The ground state's angular momentum in a quantum ring in a non-uniform field

The Hamiltonian H = (−i∇ − A)² + 4r² acts on the continuum ring 1/3 < r < 1, with ∂ψ/∂r = 0 at r = 1/3 and ψ = 0 at r = 1. The field is B = 8r², in the hole too, plus a line of 2/3 flux quanta at the centre, so A_φ = (2/3)/r + 2r³. Which angular factor e^(imφ) has the lowest level E, and what is E?

Bounds are rounded outwards (lower ones down, upper ones up). Gaps come from the printed numbers.

The enclosed flux is Φ = 2/3 + 2r⁴ quanta, and sector m has the potential (m − Φ)²/r² + 4r². Since 56/81 ≤ Φ ≤ 8/3, any m < 0 or m > 3 has a higher potential everywhere than the nearer of those two, and can't be lowest. Put r = 1/3 + (2/3)x and call the radial function f(x). For f > 0 obeying the boundary conditions, a sector's lowest level lies within the range of Hf/f (Barta). When its numerator and denominator are expanded in x^j(1 − x)^(n − j), with n the larger degree, Hf/f is a weighted mean of the ratios of their coefficients. Numerical solutions suggest separating the sectors at 11.4.

m = 1: Hf = [−(6561 + 26244x + 26244x²)f″ − (13122 + 26244x)f′ + (3796 + 7168x + 22528x² + 34816x³ + 31744x⁴ + 28672x⁵ + 28672x⁶ + 16384x⁷ + 4096x⁸)f]/(2916 + 11664x + 11664x²), with f′(0) = 0.
  f = (1 − x)(3 + 3x − 3x² − 2x³ + 2x⁴), f′ = −12x + 3x² + 16x³ − 10x⁴,
  Hf/f = (45060 + 272325x + 353778x² − 335314x³ − 593424x⁴ + 23040x⁵ + 26112x⁶ + 27648x⁷ − 9216x⁸ − 18432x⁹ + 6144x¹⁰ + 12288x¹¹ + 4096x¹²)/(4374 + 21870x + 30618x² − 2916x³ − 26244x⁴ + 11664x⁶).
The ratios are 45060/4374 ≈ 10.30, 813045/74358 ≈ 10.93, 6323313/559872 ≈ 11.29, 28093541/2468394 ≈ 11.38, 79547085/7099002 ≈ 11.21, 151212474/14040540 ≈ 10.77, 197148114/19607184 ≈ 10.05, 175840578/19516788 ≈ 9.01, 104003190/13782474 ≈ 7.55, 37451889/6763662 ≈ 5.54, 6232221/2204496 ≈ 2.83, −302535/433026 ≈ −0.70, −185895/39366 ≈ −4.72, all below 11.4.

m = 0: Hf = [−(6561 + 26244x + 26244x²)f″ − (13122 + 26244x)f′ + (13840 + 17536x + 53632x² + 76288x³ + 52480x⁴ + 28672x⁵ + 28672x⁶ + 16384x⁷ + 4096x⁸)f]/(2916 + 11664x + 11664x²).
  f = (1 − x)(7 + 7x − 5x²), f′ = −24x + 15x²,
  Hf/f = (127172 + 562525x + 804978x² + 410880x³ + 316608x⁴ + 93312x⁵ + 69504x⁶ + 86016x⁷ − 26624x⁹ − 10240x¹⁰)/(10206 + 51030x + 74358x² + 11664x³ − 29160x⁴).
The ratios are 127172/10206 ≈ 12.46, 1834245/153090 ≈ 11.98, 11590443/992898 ≈ 11.67, 42362244/3668328 ≈ 11.55, 99690372/8564292 ≈ 11.64, 158625702/13235724 ≈ 11.98, 173598714/13748940 ≈ 12.63, 129601620/9500328 ≈ 13.64, 63498816/4185918 ≈ 15.17, 18526077/1062882 ≈ 17.43, 2434131/118098 ≈ 20.61, all above 11.4.

m = 2: Hf = [−(6561 + 26244x + 26244x²)f″ − (13122 + 26244x)f′ + (46240 − 3200x − 8576x² − 6656x³ + 11008x⁴ + 28672x⁵ + 28672x⁶ + 16384x⁷ + 4096x⁸)f]/(2916 + 11664x + 11664x²).
  f = (1 − x)(2 + 2x − x³), f′ = −4x − 3x² + 4x³,
  Hf/f = (59362 + 154577x + 263786x² + 171600x³ + 5952x⁴ + 43968x⁵ + 60672x⁶ + 39552x⁷ + 6144x⁸ − 10240x⁹ − 8192x¹⁰ − 2048x¹¹)/(2916 + 14580x + 23328x² + 10206x³ − 5832x⁴ − 5832x⁵).
The ratios are 59362/2916 ≈ 20.36, 807559/46656 ≈ 17.31, 5074466/329508 ≈ 15.40, 19296369/1357398 ≈ 14.22, 49013748/3627504 ≈ 13.51, 86934870/6607656 ≈ 13.16, 109674756/8374752 ≈ 13.10, 98510418/7386228 ≈ 13.34, 61970346/4441068 ≈ 13.95, 26158707/1732104 ≈ 15.10, 6702426/393660 ≈ 17.03, 785133/39366 ≈ 19.94, all above 11.4.

m = 3: Hf = [−(6561 + 26244x + 26244x²)f″ − (13122 + 26244x)f′ + (141172 − 13568x − 39680x² − 48128x³ − 9728x⁴ + 28672x⁵ + 28672x⁶ + 16384x⁷ + 4096x⁸)f]/(2916 + 11664x + 11664x²).
  f = (1 − x)(7 + 7x − 5x²), f′ = −24x + 15x²,
  Hf/f = (572834 + 899323x + 51192x² − 273408x³ − 103296x⁴ + 186624x⁵ + 225024x⁶ + 86016x⁷ − 26624x⁹ − 10240x¹⁰)/(10206 + 51030x + 74358x² + 11664x³ − 29160x⁴).
The ratios are 572834/10206 ≈ 56.13, 6627663/153090 ≈ 43.29, 33922629/992898 ≈ 34.17, 101251836/3668328 ≈ 27.60, 195254496/8564292 ≈ 22.80, 254360898/13235724 ≈ 19.22, 227232702/13748940 ≈ 16.53, 138367116/9500328 ≈ 14.56, 55769958/4185918 ≈ 13.32, 13762791/1062882 ≈ 12.95, 1607445/118098 ≈ 13.61, all above 11.4.

So the ground state has m = 1. Polynomials fitted to flatten Hf/f about the numerical energies, checked exactly, for it and for m = 0, which lies about 2.61 higher:
degree | E ≥ | E ≤ | m = 0 level ≥ | ≤ | E's gap/splitting | seconds
3 | 9.0 | 16.3 | 11.7 | 20.7 | 2.8 | 0.009
4 | 9.0 | 11.2 | 11.3 | 15.1 | 0.84 | 0.01
6 | 9.814 | 9.880 | 12.445 | 12.478 | 0.025 | 0.02
8 | 9.8457 | 9.8532 | 12.4563 | 12.4633 | 0.0029 | 0.03
11 | 9.84946 | 9.84968 | 12.45953 | 12.45974 | 8.4e-5 | 0.03
15 | 9.8495746 | 9.8495760 | 12.4596338 | 12.4596359 | 5.4e-7 | 0.06

The candidate sectors' lowest levels are about 12.460 (m = 0), 9.850 (m = 1), 14.865 (m = 2) and 25.887 (m = 3).

The lowest sector as B is scaled, with the flux line fixed:
factor | m | lower | upper
0.3 | 1 | 9.9201 | 9.9202
0.55 | 1 | 9.8663 | 9.8664
0.85 | 1 | 9.8438 | 9.8439
1 | 1 | 9.8495 | 9.8496
1.1 | 1 | 9.8595 | 9.8596
So E is lower at factor 0.55 than at 0.3, although the field is stronger.